Casimir inequalities for the spin-(½, 1) Heisenberg dimerized J₁–J₂ chain

Each cell n ∈ ℤ has spins aₙ and bₙ of lengths ½ and 1 (ħ = 1), and

H = Σₙ [2 aₙ·bₙ + 3 bₙ·aₙ₊₁ + aₙ·aₙ₊₁ + bₙ·bₙ₊₁].

Bound the ground-state energy per cell, e, in exact rationals by adding angular momenta.

Bounds and percentage ranges are rounded outwards (lower ends down, upper ends up), but a fraction's decimal after ≈ is rounded to the nearest. The gap and percentages come from the printed bounds.

Averaged over n, let x = ⟨aₙ·bₙ⟩, y = ⟨bₙ·aₙ₊₁⟩, z = ⟨aₙ·aₙ₊₁⟩ and u = ⟨bₙ·bₙ₊₁⟩, so that e = 2x + 3y + z + u. A block here is two groups of spins, with one coupling inside each and one between them. The pairs in a group of total length A add up to [A(A + 1) − Σs(s + 1)]/2, and groups of lengths A ≥ B have a scalar product in [−B(A + 1), AB]. A block's lowest level is a linear inequality on the means, and a linear program combines these.

Single bonds give x ≥ −1, y ≥ −1, z ≥ −3/4 and u ≥ −2, so e ≥ −2 − 3 − 3/4 − 2 = −31/4 = −7.75.

Blocks of three spins:
- With a₁ + b₁ of length ½ or 3/2, 3 a₂·(a₁ + b₁) + a₁·b₁ is at least −9/4 − 1 = −13/4 or −15/4 + 1/2 = −13/4, so x + 3y + 3z ≥ −13/4 (the last optimum had −25/4).
- (b₁ + a₂ + b₂)² ≥ 3/4 (spin ½ or more) puts its three pairs' sum at or above (3/4 − 2×2 − 3/4)/2, so x + y + u ≥ −2 (was −4).
- With b₁ + b₂ of length 0, 1 or 2, 4 a₂·(b₁ + b₂) + b₁·b₂ is at least 0 − 2 = −2, −4 − 1 = −5 or −6 + 1 = −5, so 4x + 4y + u ≥ −5 (was −10).
Then e = (1/3)(x + 3y + 3z) + (7/9)(x + y + u) + (2/9)(4x + 4y + u) + (1/3)y ≥ −13/12 − 14/9 − 10/9 − 1/3 = −49/12 ≈ −4.0833. An optimal point is x = 0, y = −1, z = −1/12, u = −1.

Blocks of four spins:
- With a₂ + b₂ of length ½ or 3/2, 3 (b₁ + a₃)·(a₂ + b₂) + 5 a₂·b₂ is at least −15/4 − 5 = −35/4 or −45/4 + 5/2 = −35/4, so 5x + 6y + 3z + 3u ≥ −35/4 (was −37/4).
Then e = (1/24)(x + 3y + 3z) + (7/24)(5x + 6y + 3z + 3u) + (1/8)(4x + 4y + u) + (5/8)y ≥ −13/96 − 245/96 − 5/8 − 5/8 = −63/16 = −3.9375. An optimal point is x = −1/16, y = −1, z = −1/16, u = −3/4. Such blocks of five or six gain nothing in x, y, z and u alone.

Bring in the uncoupled p = ⟨bₙ·aₙ₊₂⟩, which must cancel in the end:
- With b₁ + b₂ + a₃ of length ½, 3/2 or 5/2, 3 a₂·(b₁ + b₂ + a₃) + b₁·b₂ + b₁·a₃ + b₂·a₃ is at least −9/4 − 2 = −17/4, −15/4 − 1/2 = −17/4 or −21/4 + 2 = −13/4, so 3x + 4y + 3z + u + p ≥ −17/4.
- With b₂ + a₃ of length ½ or 3/2, (b₁ + b₃)·(b₂ + a₃) + 2 b₂·a₃ is at least −3/2 − 2 = −7/2 or −9/2 + 1 = −7/2, so x + 2y + 2u + p ≥ −7/2.
- With b₁ + a₂ of length ½ or 3/2, −3 a₃·(b₁ + a₂) + b₁·a₂ is at least −3/4 − 1 = −7/4 or −9/4 + 1/2 = −7/4, so y − 3z − 3p ≥ −7/4.
Then e = (7/12)(3x + 4y + 3z + u + p) + (1/12)(x + y + u) + (1/6)(x + 2y + 2u + p) + (1/4)(y − 3z − 3p) ≥ −119/48 − 1/6 − 7/12 − 7/16 = −11/3 ≈ −3.6667. An optimal point is x = −1/4, y = −3/4, z = 1/12, u = −1, p = 1/4.

Bring in the uncoupled q = ⟨aₙ·bₙ₊₁⟩ and r = ⟨bₙ·bₙ₊₂⟩, which must cancel in the end:
- With b₁ + a₂ + b₃ and b₂ + a₃ of lengths (½, ½), (½, 3/2), (3/2, ½), (3/2, 3/2), (5/2, ½) or (5/2, 3/2), 9 (b₂ + a₃)·(b₁ + a₂ + b₃) + 3 (b₁·a₂ + b₁·b₃ + a₂·b₃) + 19 b₂·a₃ is at least −127/4, −31/4, −127/4, −103/4, −115/4 or −127/4, so 18x + 22y + 9z + 18u + 9p + 3q + 3r ≥ −127/4.
- With b₁ + a₂ and a₃ + b₃ of lengths (½, ½), (½, 3/2), (3/2, ½) or (3/2, 3/2), −3 (b₁ + a₂)·(a₃ + b₃) + 3 b₁·a₂ + a₃·b₃ is at least −3/4 − 3 − 1 = −19/4, −9/4 − 3 + 1/2 = −19/4, −9/4 + 3/2 − 1 = −7/4 or −27/4 + 3/2 + 1/2 = −19/4, so x + 3y − 3z − 3p − 3q − 3r ≥ −19/4.
Then e = (1/69)(x + 3y + 3z) + (11/23)(3x + 4y + 3z + u + p) + (2/69)(18x + 22y + 9z + 18u + 9p + 3q + 3r) + (2/69)(x + 3y − 3z − 3p − 3q − 3r) + (7/69)y + (5/23)(y − 3z − 3p) ≥ −13/276 − 187/92 − 127/138 − 19/138 − 7/69 − 35/92 = −333/92 ≈ −3.6196. An optimal point is x = 7/23, y = −1, z = −17/92, u = −24/23, p = 10/23, q = 1/23, r = 9/23.

All two-group blocks of up to six among seven consecutive spins (ordered a₁, b₁, a₂, …), with 12 unknowns, give e ≥ −593/164 ≈ −3.6159 from 7 inequalities, a separate certificate that is not printed. The uncoupled p, q and r were picked with hindsight, by trying subsets of the means in this program's certificate.

From above, take products of blocks in which two groups at full length are coupled to their least total spin. The projection theorem gives the moments, and a bond between blocks has their product. Periods of 1, 2, 3 and 4 cells were searched.
- Single spins, repeated every two cells: point a₁, b₁ up and a₂, b₂ down. Then x = 1/2, y = −1/2, z = −1/4 and u = −1, so e ≤ −7/4 = −1.75.
- Pairs, repeated every two cells: couple b₁ with a₂ to total spin ½, pointing down, so that ⟨b₁·a₂⟩ = −1, ⟨bᶻ₁⟩ = −2/3 and ⟨aᶻ₂⟩ = 1/6; likewise b₂ with a₃, pointing up. Then x = 1/9, y = −1, z = −1/36 and u = −4/9, so e ≤ −13/4 = −3.25.
- Up to four spins: nothing lower was found.

Numerically, weighted clusters of 10 spins certify e ≥ −3.484 (1 s for the best cluster tried), and a matrix-product state of bond dimension 32 certifies e ≤ −3.458 (1 s). The gap between the rational bounds −593/164 (from all two-group blocks) and −13/4 is 0.366, about 11% of |e| ≈ 3.458. By the numerical bounds, the rational lower bound's own error is 36 to 44% of that gap.

The matrix-product state has x = 0.181, y = −0.992, z = −0.056, u = −0.788, p = 0.218, q = −0.033 and r = 0.285 (uncertified). Its excess over −333/92 is the sum of each inequality's slack times its multiplier:

inequality | slack | multiplier | product
x + 3y + 3z ≥ −13/4 | 0.287 | 1/69 | 0.004
3x + 4y + 3z + u + p ≥ −17/4 | 0.087 | 11/23 | 0.042
18x + 22y + 9z + 18u + 9p + 3q + 3r ≥ −127/4 | 1.214 | 2/69 | 0.035
x + 3y − 3z − 3p − 3q − 3r ≥ −19/4 | 0.713 | 2/69 | 0.021
y ≥ −1 | 0.008 | 7/69 | 0.001
y − 3z − 3p ≥ −7/4 | 0.272 | 5/23 | 0.059

These products, from the rounded means, add up to 0.162.

With coupling J on the z and u bonds, e = 2x + 3y + Jz + Ju. Keep to coupled pairs. Other blocks then matter too:
- b₁·b₂ ≤ 1×1, so u ≤ 1.
- b₂·(b₁ + a₃ + b₃) ≥ −1×(5/2 + 1), so y + 2u ≥ −7/2.
- a₂·(a₁ + b₁ + a₃) ≥ −½×(2 + 1), so y + 2z ≥ −3/2.
- a₂·(a₁ + a₃) ≥ −½×(1 + 1), so z ≥ −1/2.
- b₂·(b₁ + b₃) ≥ −1×(2 + 1), so u ≥ −3/2.

J | optimal x, y, z, u | e ≥
0 to 6/13 | −1/2, −1, 1/12, 1 | −4 + (13/12)J
6/13 to 6/5 | −1/16, −1, −1/16, −3/4 | −25/8 − (13/16)J
6/5 to 18/11 | 5/16, −1, −3/16, −5/4 | −19/8 − (23/16)J
18/11 to 9/5 | 1/4, −5/6, −1/3, −4/3 | −2 − (5/3)J
9/5 to 12 | 1/20, −1/2, −1/2, −3/2 | −7/5 − 2J